Band bottom of a centred rectangular array of dots and antidots with plane group cm

A particle in the infinite continuum has H = −∇²/(4π²) + V. The cell is spanned by perpendicular vectors of lengths 1 and 1.25, with the extra translation (1/2, 1/2). With centres in fractional coordinates, V = −3 in discs of radius 0.07 centred at (0.2, 3/4) and (0.3, 1/4); V = 3 in discs of radius 0.1 centred at (0.2, 0) and (0.3, 1/2); and V = 0 elsewhere. Bound its least energy E₀.

Bounds are rounded outwards (lower ones down, upper ones up), and each term in a sum's upper bound is rounded up. Percentage widths come from the printed numbers.

The discs fill f = 4×π×0.07²/1.25 ≈ 0.04926 and 4×π×0.1²/1.25 ≈ 0.10053 of the cell. So ⟨V⟩ ≈ 0.1538, its variance is σ² ≈ 1.324, and −3 ≤ E₀ ≤ 0.154. Wave vectors are listed in the reciprocal basis, so exp(2πi G·r) is periodic for integers G = (h, j) with h + j even, and |G|² = h² + 0.64j². The ground state is periodic, and every wave but the constant has kinetic energy t = |G|² ≥ 1.64. Temple's bound fails, since 1.64 − 3 doesn't exceed ⟨V⟩. Capping all those t at 1.64 lowers H to 1.64 + V minus 1.64 times the projector on the constant. So E is a lower bound if 1.64 + V − E is positive, with harmonic mean at least 1.64. At E = −1.513 that mean is 1/(0.04926/0.153 + 0.10053/6.153 + 0.85021/3.153) ≈ 1.6449.

The Fourier coefficients are V(G) = Σ V f F S, where F = 2J₁(x)/x at x = 2π|G| × radius, and S is the mean of exp(−2πi G·r) over the centres. Let w sum |V(G)|² over a set of equivalent G, so that by Parseval the w total σ². Off the constant, H ≥ t − 3, so by the Schur complement any E below −1.36 with Σ w/(t − 3 − E) ≤ ⟨V⟩ − E is a lower bound. Try E = −1.395, with F and w calculated from unrounded values:

G | count | t | x | F | S | w | w/(t − 1.605) ≤
(1, 1) | 4 | 1.64 | 0.56, 0.80 | 0.961, 0.921 | 0.309i, 0.309 | 0.037186 | 1.0625
(0, 2) | 2 | 2.56 | 0.70, 1.01 | 0.939, 0.879 | −1, 1 | 0.32624 | 0.3417
(2, 0) | 2 | 4 | 0.88, 1.26 | 0.906, 0.815 | −0.809, −0.809 | 0.0164 | 0.0069
(2, 2) | 4 | 6.56 | 1.13, 1.61 | 0.850, 0.709 | 0.809, −0.809 | 0.3017 | 0.0609
(1, 3) | 4 | 6.76 | 1.14, 1.63 | 0.845, 0.702 | −0.309i, 0.309 | 0.0231 | 0.0045
(3, 1) | 4 | 9.64 | 1.37, 1.95 | 0.784, 0.594 | −0.809i, −0.809 | 0.1192 | 0.0149
(0, 4) | 2 | 10.24 | 1.41, 2.01 | 0.772, 0.573 | 1, 1 | 0.00690 | 0.0008
(2, 4) | 4 | 14.24 | 1.66, 2.37 | 0.693, 0.444 | −0.809, −0.809 | 0.00259 | 0.0003

The remaining 0.491, or 37% of σ², has t ≥ 14.76 and adds at most 0.0374. The total, 1.5299, is under ⟨V⟩ − E ≥ 1.5488, so E₀ ≥ −1.395, which beats −1.513.

Now keep all waves below t = Λ, and write [g] for a function's matrix in them. Schur's bound subtracts ([V²] − [V]²)/(Λ − 3 − E) from [V]. Capping the kinetic energy at Λ replaces [V] by [1/(Λ + V − E)]⁻¹ − Λ + E, since a positive g is at least [1/g]⁻¹. Either way, E is a lower bound if t plus that matrix has no eigenvalue below E.

waves | Λ | Ritz (upper) | Schur | capped | width/(⟨V⟩ − E₀) | time
1 | 1.64 | 0.16 | −1.99 | −1.52 | 816% | 6 ms
9 | 6.56 | 0.02 | −0.24 | −0.17 | 92% | 6 ms
23 | 14.2 | −0.033 | −0.088 | −0.080 | 23% | 8 ms
67 | 36 | −0.0491 | −0.0584 | −0.0577 | 4.2% | 26 ms
199 | 102 | −0.0516 | −0.0535 | −0.0535 | 0.92% | 0.2 s
593 | 306 | −0.05212 | −0.05248 | −0.05248 | 0.17% | 3.0 s

So −0.05248 ≤ E₀ ≤ −0.05212. The table's percentages take ⟨V⟩ − E₀ as 0.20592. From 67 waves on, the width falls about as Λ^−1.5. The Ritz state has kinetic energy 0.20, and 12% and 3.6% of its weight in the two sets of discs, which fill 4.9% and 10%.

Second-order perturbation theory has Σw/t ≈ 0.0227 + 0.1274 + 0.0041 + 0.0460 + 0.0034 + 0.0124 + 0.0007 + 0.0002, plus at most 0.0333. Its energy, in [−0.097, −0.063], is provably too low.

At other strengths:

V scaled by | ⟨V⟩ | capped, one wave | E₀ from 199 waves
−1 | −0.154 | −1.653 | [−0.4428, −0.4407]
0.25 | 0.038 | −0.016 | [0.0245, 0.0247]
1 | 0.154 | −1.513 | [−0.0535, −0.0516]
4 | 0.615 | −10.453 | [−2.975, −2.904]